Raising a lower bound with many small moment matrices: 10 electrons in 7 orbitals of formyl chloride with its C–Cl bond stretched to 2.00 Å

Formyl chloride (CHClO, SMILES O=CCl), with its C–Cl bond stretched from 1.74 to 2.00 Å. Bond lengths in Å: C–H 1.10. We keep 10 electrons in 7 localized RHF/6-31G orbitals, and freeze the other 22. Filled in the mean field: 1 = s(Cl), 2 = σ(C–H), 3 = p(O), 4 = σ(C–Cl), 5 = p(Cl). Empty: 6 = σ*(C–Cl), 7 = σ*(C–H).

Let a_p and b_p remove an up and a down electron from orbital p, and E_pq = a_p†a_q + b_p†b_q. Then H = Σ h_pq E_pq + ½ Σ (pq|rs) (E_pq E_rs − δ_qr E_ps) is defined by these rounded integrals, with h_pq = h_qp and (pq|rs) = (qp|rs) = (rs|pq). Any others are set to zero. That can drop small repulsion integrals, apart from their mean field, which we add to h. With that and the rounding, this H is only a model of the active space. Energies are in millihartree.
h11 = −4097, h22 = −3741, h33 = −3261, h44 = −4023, h55 = −3573, h66 = −3467, h77 = −2718, h12 = −20, h13 = −9, h14 = −308, h16 = 172, h17 = 12, h23 = −81, h24 = −175, h25 = −21, h26 = −91, h27 = −348, h34 = 86, h35 = −10, h36 = 217, h37 = −17, h45 = −22, h46 = 8, h47 = 89, h57 = 25, h67 = −150
(11|11) = 603, (11|22) = 208, (11|33) = 185, (11|44) = 416, (11|55) = 522, (11|66) = 355, (11|77) = 203, (22|22) = 706, (22|33) = 313, (22|44) = 355, (22|55) = 225, (22|66) = 409, (22|77) = 639, (33|33) = 719, (33|44) = 276, (33|55) = 197, (33|66) = 374, (33|77) = 310, (44|44) = 525, (44|55) = 412, (44|66) = 470, (44|77) = 335, (55|55) = 523, (55|66) = 348, (55|77) = 218, (66|66) = 502, (66|77) = 386, (77|77) = 637
(14|14) = 48, (15|15) = 108, (16|16) = 42, (24|24) = 21, (26|26) = 27, (27|27) = 154, (36|36) = 66, (37|37) = 13, (45|45) = 26, (46|46) = 129, (47|47) = 19, (56|56) = 13, (67|67) = 24
(11|14) = −18, (11|16) = 27, (11|17) = 13, (11|24) = 14, (11|26) = 18, (11|27) = 22, (11|34) = 28, (11|36) = −49, (11|46) = −121, (11|47) = −30, (11|57) = −13, (11|67) = 28, (22|14) = 16, (22|16) = −35, (22|17) = −13, (22|24) = −15, (22|26) = −17, (22|27) = 32, (22|34) = −32, (22|36) = −39, (22|37) = 31, (22|45) = 13, (22|46) = 115, (22|47) = 46, (33|14) = 12, (33|16) = −23, (33|23) = 17, (33|26) = −13, (33|27) = 51, (33|34) = −13, (33|36) = 130, (33|37) = −45, (33|46) = 78, (33|47) = −14, (33|67) = −52, (44|14) = 50, (44|16) = −48, (44|24) = 36, (44|26) = 31, (44|27) = 63, (44|36) = −60, (44|47) = −16, (44|67) = 16, (55|14) = 20, (55|24) = 16, (55|26) = 18, (55|27) = 23, (55|34) = 20, (55|36) = −43, (55|46) = −95, (55|47) = −25, (55|67) = 23, (66|14) = 25, (66|16) = −38, (66|24) = 27, (66|26) = 20, (66|27) = 94, (66|34) = −23, (66|36) = −38, (66|46) = 67, (66|47) = −12, (77|14) = 14, (77|16) = −31, (77|24) = −21, (77|26) = −16, (77|27) = −17, (77|34) = −28, (77|36) = −32, (77|37) = 33, (77|46) = 104, (77|47) = 47, (77|67) = −13
(14|16) = −43, (15|45) = 22, (15|56) = −13, (16|46) = −12, (24|26) = 21, (24|27) = 27, (24|67) = 12, (26|67) = 18, (27|34) = −15, (27|36) = −15, (27|46) = 42, (27|47) = −20, (34|46) = −35, (36|37) = −22, (45|56) = −17, (46|47) = 15, (46|67) = −20

E₀ is the lowest energy of this finite-basis H for 10 electrons with total spin 0. ⟨H⟩ is linear in the moments γ_pq = ⟨E_pq⟩ and Γ(pq|rs) = ⟨E_pq E_rs⟩ − δ_qr γ_ps, the spin-free one- and two-electron reduced density matrices (RDMs). As H is real, we can take the state to be real, with γ_pq = γ_qp and Γ(pq|rs) = Γ(rs|pq) = Γ(qp|sr). Minimizing ⟨H⟩ over all values of the moments that meet a chosen set of necessary conditions is a semidefinite program, and gives a lower bound (the variational 2-RDM method, or bootstrap).

Our operators are the excitations E_pq, the triplet excitations M_pq = √6 b_p†a_q, the singlet pairs S_pq = b_q a_p + b_p a_q, the triplet pairs T_pq = √6 a_q a_p, the hole pairs S† and T†, and c_p = √2 a_p and c†. The square roots only clear fractions. Averaging a state over all directions of its spin leaves γ and Γ unchanged, so we always do so, for trial states too. Then γ and Γ determine the averages of our operators' products. Normal ordering gives
⟨S_pq†S_rs⟩ = Γ(pr|qs) + Γ(ps|qr)
⟨T_pq†T_rs⟩ = Γ(pr|qs) − Γ(ps|qr)
For holes, add 2δ_pq w_rs + 2δ_rs w_pq − δ_ps w_rq − δ_rq w_ps to each Γ(pq|rs), where w = δ − γ.

The N-representability conditions that we impose are:
- Sum rules, two for the number of electrons and one for the total spin: Σ γ_pp = 10, Σ_r Γ(pq|rr) = 9γ_pq and Σ_r Γ(pr|rq) = −3γ_pq.
- Box bounds: 0 ≤ γ_pp ≤ 2, 0 ≤ Γ(pp|qq) ≤ 4, and any other γ is within ±1 and Γ within ±2.
- ⟨A†A⟩ ≥ 0 for each single operator A above.
- The square O†O has ⟨O†O⟩ ≥ 0 for every real combination O of the operators in a chosen basis, so that their moment matrix ⟨A†B⟩ is positive semidefinite. It has a block for each type of operator, and the constant 1 counts as type E. Complete blocks give the P (S, T), Q (S†, T†) and G (E, M) conditions.

This H is small enough to diagonalize, so we do that first. To make a trial state, we take the main kets of the exact lowest state, and optimize and round their amplitudes. This trial state, which we don't normalize, gives an upper bound. In its kets, pq creates the singlet pair a_p†b_q† + a_q†b_p†, and pp creates a_p†b_p†.
ψ = 200|11 22 33 44 55⟩ − 26|11 22 33 55 66⟩ − 17|11 33 44 55 77⟩ − 9|11 22 44 55 66⟩ − 6|14 22 33 55 66⟩ − 4|11 22 33 55 67⟩ − 4|11 27 33 46 55⟩ − 4|22 33 44 55 66⟩ + 3|11 22 33 46 55⟩ + 3|11 22 34 55 66⟩ − 3|11 24 33 55 77⟩ − 3|11 33 44 55 66⟩ − 2|11 22 33 44 66⟩ − 2|11 22 33 55 77⟩ + 2|11 22 44 55 67⟩ + 2|11 33 55 66 77⟩ − 2|16 22 33 44 55⟩ − |11 23 44 55 66⟩ − |11 23 44 55 77⟩ − |11 24 33 55 66⟩ − |11 27 33 44 55⟩ + |11 27 33 55 66⟩ + |11 27 36 44 55⟩ − |11 33 44 55 67⟩ − |14 22 33 55 67⟩
Its energy is U ≈ −22324.720, and its correlation energy, counted from its first ket, is 41. The orbitals hold 2.00, 1.98, 2.00, 1.96, 2.00, 0.05 and 0.02 electrons, each rounded separately. By the gap we mean U minus the lower bound, and by a gain or loss a rise or fall of the lower bound. We also solve with complete blocks beforehand, and use that bound and E₀ to judge our progress and decide when to stop.

We start with these operators in the basis:
Complete blocks: M
The bound is then −23281.

Small matrices are cheaper than large ones, so instead of enlarging that basis we now choose small sets of operators of one type, and require each set's own moment matrix to be positive semidefinite. Sets may overlap. A step can start a new set, extend one, or merge two, and its cost is the number of new entries below the diagonal. At each step we look for moves that would rule out the current minimizer, and shortlist them by cheap estimates that use ψ. We try each candidate by solving again, and keep the one that gains most for its cost. Those that we show or work through are picked afterwards: the best of each sort of move, and a random sample of the others. Choices are made before rounding, and ties or very near ties are broken arbitrarily. Gains, losses and computed bounds follow from the rounded gaps, so a very small gain or loss shows as zero. Moments, matrix entries, weights and other diagnostics are each rounded from unrounded values, so they can disagree in the last digits, or show as zero when small. Numbers are computed in floating point unless they are called proved. Proved bounds are rounded outwards, and the windows between them come from the printed numbers, as do percentages. By the minimizer we mean the optimal moments, taken near their analytic centre if they aren't unique.

Steps 1 to 7, showing only what we keep:
step | gap | choice | cost | gain
1 | 956 | start {S33†, S36†} | 1 | 215
2 | 741 | start {T14†, T16†} | 1 | 115
3 | 626 | start {T45†, T56†} | 1 | 171
4 | 455 | start {S45†, S56†} | 1 | 88
5 | 367 | start {S14†, S16†} | 1 | 112
6 | 255.0 | start {S27†, S46†} | 1 | 57.1
7 | 197.9 | start {T15†, T56†} | 1 | 33.1

The dual solution is a certificate: it writes ⟨H⟩ as the bound plus nonnegative terms, such as weighted squares. A term's slack is its value in ψ, so the slacks add up to the gap and show where the bound, or ψ, falls short. In a tight certificate, an operator's square can therefore have a large weight only if the operator nearly annihilates ψ. A certificate's split into squares isn't unique, so squares that we quote in different places can come from different splits.

Step 8. The gap is 164.8. We try 23 candidates, and show 6.
Slack in each block or other part of the certificate, leaving out any that rounds to zero: single operators 2, M 161, S† 2.
Terms with most slack, taking at most one from each block: the square of M27 − 0.51 M46 + 0.36 M64 + 0.32 M33 + … with weight 52 has 61.
candidate | a violated O | ⟨O†O⟩ | in ψ | cost | gain
add S66† to {S33†, S36†} | S33† + 0.4 S66† | −0.40 | 0.49 | 2 | 20.8
start {S11†, S44†, S46†} | S44† − S46† + 0.8 S11† | −1.4 | 0.07 | 3 | 30.0
start {S22†, S77†} | S22† + 0.4 S77† | −0.51 | 0.40 | 1 | 17.6
start {S44†, S66†} | S44† + 0.5 S66† | −0.52 | 0.54 | 1 | 14.8
start {T24†, T26†} | T24† + 0.9 T26† | −1.2 | 0.04 | 1 | 7.0
start {T35†, T45†} | T35† + T45† | −1.2 | 0 | 1 | 11.0
We start {S22†, S77†}.

Step 9. The gap is 147.2. We try 20 candidates, and show 5.
The off-diagonal moments that lower the minimizer's energy most, relative to ψ, are Γ(22|46) = −0.45 (0.05 in ψ; coefficient 230 in ⟨H⟩, counting every term with this moment), Γ(27|66) = −0.49 (0.00 in ψ; coefficient 188 in ⟨H⟩), Γ(46|64) = −0.61 (−0.01 in ψ; coefficient 129 in ⟨H⟩) and Γ(33|67) = 0.65 (0.01 in ψ; coefficient −104 in ⟨H⟩).
The minimizer has Γ(33|55) = 2.79 (3.99 in ψ) and Γ(44|55) = 2.72 (3.92 in ψ). For A = T35† and B = T45†,
⟨A†A⟩ = 6 − 3γ33 − 3γ55 + Γ(33|55) − Γ(35|53) = 0
⟨A†B⟩ = −3γ34 + Γ(34|55) − Γ(35|54) = −0.54, ⟨B†B⟩ = 6 − 3γ44 − 3γ55 + Γ(44|55) − Γ(45|54) = 0.06
So O = A + 0.9B has ⟨O†O⟩ = −0.92, against 0 in ψ.
candidate | a violated O | ⟨O†O⟩ | in ψ | cost | gain
add S66† to {S33†, S36†} | S33† + 0.4 S66† | −0.36 | 0.49 | 2 | 19.1
start {S11†, S46†, S55†} | S55† + 0.9 S11† − 0.7 S46† | −1.3 | <0.01 | 3 | 23.5
start {S26†, S46†} | S26† + S46† | −0.49 | 0.015 | 1 | 15.8
start {T26†, T46†} | T46† + 0.9 T26† | −1.5 | 0.03 | 1 | 18.6
start {T35†, T45†} | T35† + 0.9 T45† | −0.92 | 0 | 1 | 8.8
We start {T26†, T46†}.

Step 10. The gap is 128.6. We try 24 candidates, and show 8.
The minimizer has Γ(22|44) = 2.96 (3.89 in ψ) and Γ(24|42) = −1.40 (−1.94 in ψ; coefficient 21 in ⟨H⟩). For A = T24† and B = T67†,
⟨A†A⟩ = 6 − 3γ22 − 3γ44 + Γ(22|44) − Γ(24|42) = 0.05
⟨A†B⟩ = Γ(26|47) − Γ(27|46) = 1.40, ⟨B†B⟩ = 6 − 3γ66 − 3γ77 + Γ(66|77) − Γ(67|76) = 3.15
So O = A − 0.4B has ⟨O†O⟩ = −0.57, against 0.84 in ψ.
candidate | a violated O | ⟨O†O⟩ | in ψ | cost | gain
merge {T45†, T56†} and {T15†, T56†} | T15† − T45† | −0.78 | 0 | 1 | 4.3
add S66† to {S33†, S36†} | S33† + 0.4 S66† | −0.29 | 0.49 | 2 | 17.4
start {E47, E62} | E47 − 0.5 E62 | −0.36 | 0.45 | 1 | 6.3
start {S11†, S55†} | S11† + S55† | −0.71 | 0.003 | 1 | 12.4
start {S44†, S46†} | S44† − S46† | −0.57 | 0.058 | 1 | 10.3
start {S44†, S55†} | S44† + S55† | −0.71 | 0.080 | 1 | 4.6
start {T15†, T35†} | T15† − T35† | −1.0 | 0 | 1 | 5.4
start {T24†, T67†} | T24† − 0.4 T67† | −0.57 | 0.84 | 1 | 7.9
We start {S11†, S55†}.

Step 11. The gap is 116.2. We try 20 candidates, and show 6.
candidate | a violated O | ⟨O†O⟩ | in ψ | cost | gain
merge {T45†, T56†} and {T15†, T56†} | T15† − T45† | −0.74 | 0 | 1 | 5.0
add S66† to {S33†, S36†} | S33† + 0.3 S66† | −0.26 | 0.26 | 2 | 17.6
start {T15†, T35†, T45†} | T35† + T45† − 0.9 T15† | −2.4 | 0 | 3 | 16.2
start {T23†, T24†, T67†} | T24† − 0.7 T23† − 0.5 T67† | −1.3 | 1.3 | 3 | 13.7
start {T35†, T45†} | T35† + T45† | −1.0 | 0 | 1 | 11.0
start {T36†, T46†} | T36† − 0.9 T46† | −0.69 | 0.003 | 1 | 5.9
We start {T35†, T45†}.

Step 12. The gap is 105.2. We try 24 candidates, and show 6.
Slack by part: single operators 1, M 93, S† 11.
Terms with most slack: the square of M27 − 0.91 M46 + 0.54 M33 + 0.46 M77 + … with weight 36 has 30; the square of S22† + 0.27 S77† with weight 61 has 9.
Off the diagonal, the energy is lowered most by Γ(27|66) = −0.35 (0.00 in ψ; coefficient 188 in ⟨H⟩), Γ(46|64) = −0.44 (−0.01 in ψ; coefficient 129 in ⟨H⟩) and Γ(27|46) = −0.68 (−0.08 in ψ; coefficient 84 in ⟨H⟩).
candidate | a violated O | ⟨O†O⟩ | in ψ | cost | gain
merge {T45†, T56†} and {T15†, T56†} | T15† − T45† | −0.76 | 0 | 1 | 5.2
add S66† to {S33†, S36†} | S33† + 0.3 S66† | −0.20 | 0.26 | 2 | 14.7
start {S11†, S44†, S46†} | S44† − 0.9 S46† + 0.7 S11† | −0.80 | 0.072 | 3 | 18.2
start {S44†, S46†} | S44† − S46† | −0.49 | 0.058 | 1 | 10.8
start {T24†, T25†} | T24† + 0.8 T25† | −0.42 | 0.003 | 1 | 1.2
start {T24†, T67†} | T24† − 0.3 T67† | −0.38 | 0.46 | 1 | 5.5
We start {S44†, S46†}.

Step 13. The gap is 94.4. We try 23 candidates, and show 7.
The minimizer has Γ(33|33) = 1.806 (1.99 in ψ), Γ(36|36) = −0.32 (−0.09 in ψ; coefficient 66 in ⟨H⟩), γ33 = 1.903, γ66 = 0.51 and Γ(66|66) = 0.36. For O = S33† + 0.2 S66†,
⟨O†O⟩ = [4 − 4γ33 + 2Γ(33|33)] + 0.04[4 − 4γ66 + 2Γ(66|66)] + 0.8Γ(36|36) = 0.000 + 0.107 − 0.256 = −0.149, against 0.095 in ψ.
candidate | a violated O | ⟨O†O⟩ | in ψ | cost | gain
merge {T45†, T56†} and {T15†, T56†} | T15† − 0.9 T45† | −0.55 | 0 | 1 | 4.0
add S66† to {S33†, S36†} | S33† + 0.2 S66† | −0.15 | 0.095 | 2 | 11.5
add S11† to {S44†, S46†} | S11† + 0.7 S44† | −0.14 | 0.050 | 2 | 7.4
start {S11†, S44†, S66†} | S44† + 0.8 S11† + 0.4 S66† | −0.62 | 0.26 | 3 | 12.5
start {S11†, S66†} | S11† + 0.1 S66† | −0.051 | 0.025 | 1 | 3.5
start {S33†, S66†} | S33† + 0.2 S66† | −0.15 | 0.095 | 1 | 5.4
start {T16†, T46†} | T16† + T46† | −0.44 | 0.003 | 1 | 4.0
We add S66† to {S33†, S36†}.

Step 14. The gap is 82.9. We try 22 candidates, and show 9.
candidate | a violated O | ⟨O†O⟩ | in ψ | cost | gain
merge {T45†, T56†} and {T15†, T56†} | T15† − T45† | −0.56 | 0 | 1 | 4.0
add S11† to {S44†, S46†} | S11† + 0.7 S44† | −0.11 | 0.050 | 2 | 6.3
start {E15, E45} | E15 + 0.8 E45 | −0.20 | 0.013 | 1 | 3.3
start {E27, E46, E64} | E27 + 0.8 E46 + 0.5 E64 | −0.60 | 0.28 | 3 | 13.8
start {E47, E62} | E47 − 0.4 E62 | −0.24 | 0.28 | 1 | 5.0
start {S11†, S44†, S66†} | S44† + 0.8 S11† + 0.4 S66† | −0.53 | 0.26 | 3 | 10.6
start {S11†, S66†} | S11† + 0.1 S66† | −0.048 | 0.025 | 1 | 3.4
start {T16†, T36†} | T16† + T36† | −0.35 | 0.001 | 1 | 1.8
start {T46†, T56†} | T46† − 0.9 T56† | −0.41 | 0.004 | 1 | 0.3
We start {E47, E62}.

Step 15. The gap is 77.9. We try 21 candidates, and show 8.
Terms with most slack: the square of M46 − 0.94 M27 + 0.72 M26 − 0.71 M33 + … with weight 25 has 19; the square of E47 − 0.28 E62 with weight 49 has 6; the square of S22† + 0.22 S77† with weight 71 has 5.
The minimizer has Γ(11|55) = 3.55 (3.99 in ψ) and Γ(44|55) = 3.43 (3.92 in ψ). For A = T15† and B = T45†,
⟨A†A⟩ = 6 − 3γ11 − 3γ55 + Γ(11|55) − Γ(15|51) = 0.00
⟨A†B⟩ = −3γ14 + Γ(14|55) − Γ(15|54) = 0.26, ⟨B†B⟩ = 6 − 3γ44 − 3γ55 + Γ(44|55) − Γ(45|54) = 0.03
So O = A − 0.9B has ⟨O†O⟩ = −0.44, against 0 in ψ.
candidate | a violated O | ⟨O†O⟩ | in ψ | cost | gain
merge {T45†, T56†} and {T15†, T56†} | T15† − 0.9 T45† | −0.44 | 0 | 1 | 3.4
add S11† to {S44†, S46†} | S11† + 0.7 S44† | −0.12 | 0.050 | 2 | 6.1
start {E15, E35} | E15 + E35 | −0.24 | 0.006 | 1 | 2.1
start {E15, E45} | E15 + 0.8 E45 | −0.18 | 0.013 | 1 | 2.9
start {S11†, S66†} | S11† + 0.1 S66† | −0.046 | 0.025 | 1 | 3.3
start {S44†, S66†} | S44† + 0.3 S66† | −0.16 | 0.12 | 1 | 4.8
start {T16†, T46†} | T16† + T46† | −0.35 | 0.003 | 1 | 3.3
start {T25†, T56†} | T25† − T56† | −0.31 | 0 | 1 | 0.9
We start {S44†, S66†}.

Step 16. The gap is 73.1. We try 22 candidates, and show 6.
candidate | a violated O | ⟨O†O⟩ | in ψ | cost | gain
merge {T45†, T56†} and {T15†, T56†} | T15† − 0.9 T45† | −0.43 | 0 | 1 | 3.2
add S11† to {S44†, S66†} | S11† + 0.9 S44† + 0.3 S66† | −0.38 | 0.11 | 2 | 7.4
add T35† to {T15†, T56†} | T15† − T35† | −0.48 | 0 | 2 | 2.7
start {E15, E45} | E15 + 0.8 E45 | −0.17 | 0.013 | 1 | 2.6
start {E27, E64} | E27 + 0.3 E64 | −0.076 | 0.15 | 1 | 1.1
start {S11†, S66†} | S11† + 0.1 S66† | −0.047 | 0.025 | 1 | 3.3
We add S11† to {S44†, S66†}.

Steps 17 to 28, showing only what we keep:
step | gap | choice | cost | gain
17 | 65.7 | start {S11†, S46†} | 1 | 2.2
18 | 63.5 | start {E27, E46, E64} | 3 | 6.7
19 | 56.8 | start {T27†, T46†} | 1 | 3.0
20 | 53.8 | add E72 to {E27, E46, E64} | 3 | 8.2
21 | 45.6 | start {T24†, T46†} | 1 | 3.0
22 | 42.6 | add S47† to {S22†, S77†} | 2 | 4.2
23 | 38.4 | add E36 to {E27, E46, E64, E72} | 4 | 5.3
24 | 33.1 | start {T36†, T46†} | 1 | 1.7
25 | 31.4 | start {S55†, S66†} | 1 | 1.2
26 | 30.2 | start {T16†, T46†} | 1 | 0.8
27 | 29.38 | merge {S11†, S55†} and {S11†, S46†} | 1 | 0.74
28 | 28.64 | add S67† to {S33†, S36†, S66†} | 3 | 2.00

We stop here to keep the program small. We end with 20 sets and 40 entries, for which the bound is −22351.36 and the gap is 26.64:
set | loss if removed
E47, E62 | 0.00
E27, E36, E46, E64, E72 | 30.6
S45†, S56† | 17.8
S14†, S16† | 3.05
S27†, S46† | 0.51
S44†, S46† | 1.52
S11†, S44†, S66† | 5.5
S22†, S47†, S77† | 10.4
S55†, S66† | 1.18
S11†, S46†, S55† | 3.7
S33†, S36†, S66†, S67† | 44.0
T14†, T16† | 73.2
T45†, T56† | 240.6
T15†, T56† | 6.3
T26†, T46† | 0.96
T35†, T45† | 3.18
T27†, T46† | 1.31
T24†, T46† | 0.83
T36†, T46† | 1.38
T16†, T46† | 0.87
Merging all the sets of each type would take 196 entries and leave a gap of 15.92.

Completing every block, which gives all of P, Q and G, would leave a gap of 1.968. Adding the T1 and T2 conditions as well, ⟨O†O + OO†⟩ ≥ 0 for every cubic O, would leave 0.702.

The sum-of-squares certificate for the conditions that we chose, rounded to rational numbers and verified in exact arithmetic, proves E₀ ≥ −22351.37. These are some of its main squares:
weight | operator | slack
169 | S33† + 0.62 S36† + 0.07 S66† − 0.05 S67† | 0.6
106 | M47 + 0.2 M26 − 0.16 M46 + 0.16 M66 + … | 1.1
94 | S22† + 0.4 S47† + 0.16 S77† | 2.6
80 | M27 + 0.5 M77 − 0.28 M24 − 0.27 M23 + … | 3.1
73 | E27 + 0.98 E46 − 0.56 E36 + 0.23 E72 + … | 2.1
36 | S44† + 0.18 S66† | 0.6
To see why S33† and S66† go together, note that S33†|11 22 44 55 66⟩ = S66†|11 22 33 44 55⟩. These kets have amplitudes −9 and 200 in ψ, so they cancel in S33† + 0.045 S66†. Its square averages to 0.00084 in ψ, against 0.0086 for S33† alone.
Since M47 takes an electron from the nearly empty σ*(C–H), it nearly annihilates ψ, and its square averages to only 0.0074 there.
Note that S22†|11 33 44 55 77⟩ = S77†|11 22 33 44 55⟩. These kets have amplitudes −17 and 200 in ψ, so they cancel in S22† + 0.085 S77†. Its square averages to 0.0012 in ψ, against 0.029 for S22† alone.

With the trial state, we have proved −22351.37 ≤ E₀ ≤ −22324.71, a window of 26.66, or 65% of ψ's correlation energy. Our earlier diagonalization gave E₀ ≈ −22325.41, so the lower bound is off by 25.96 and the upper by 0.70.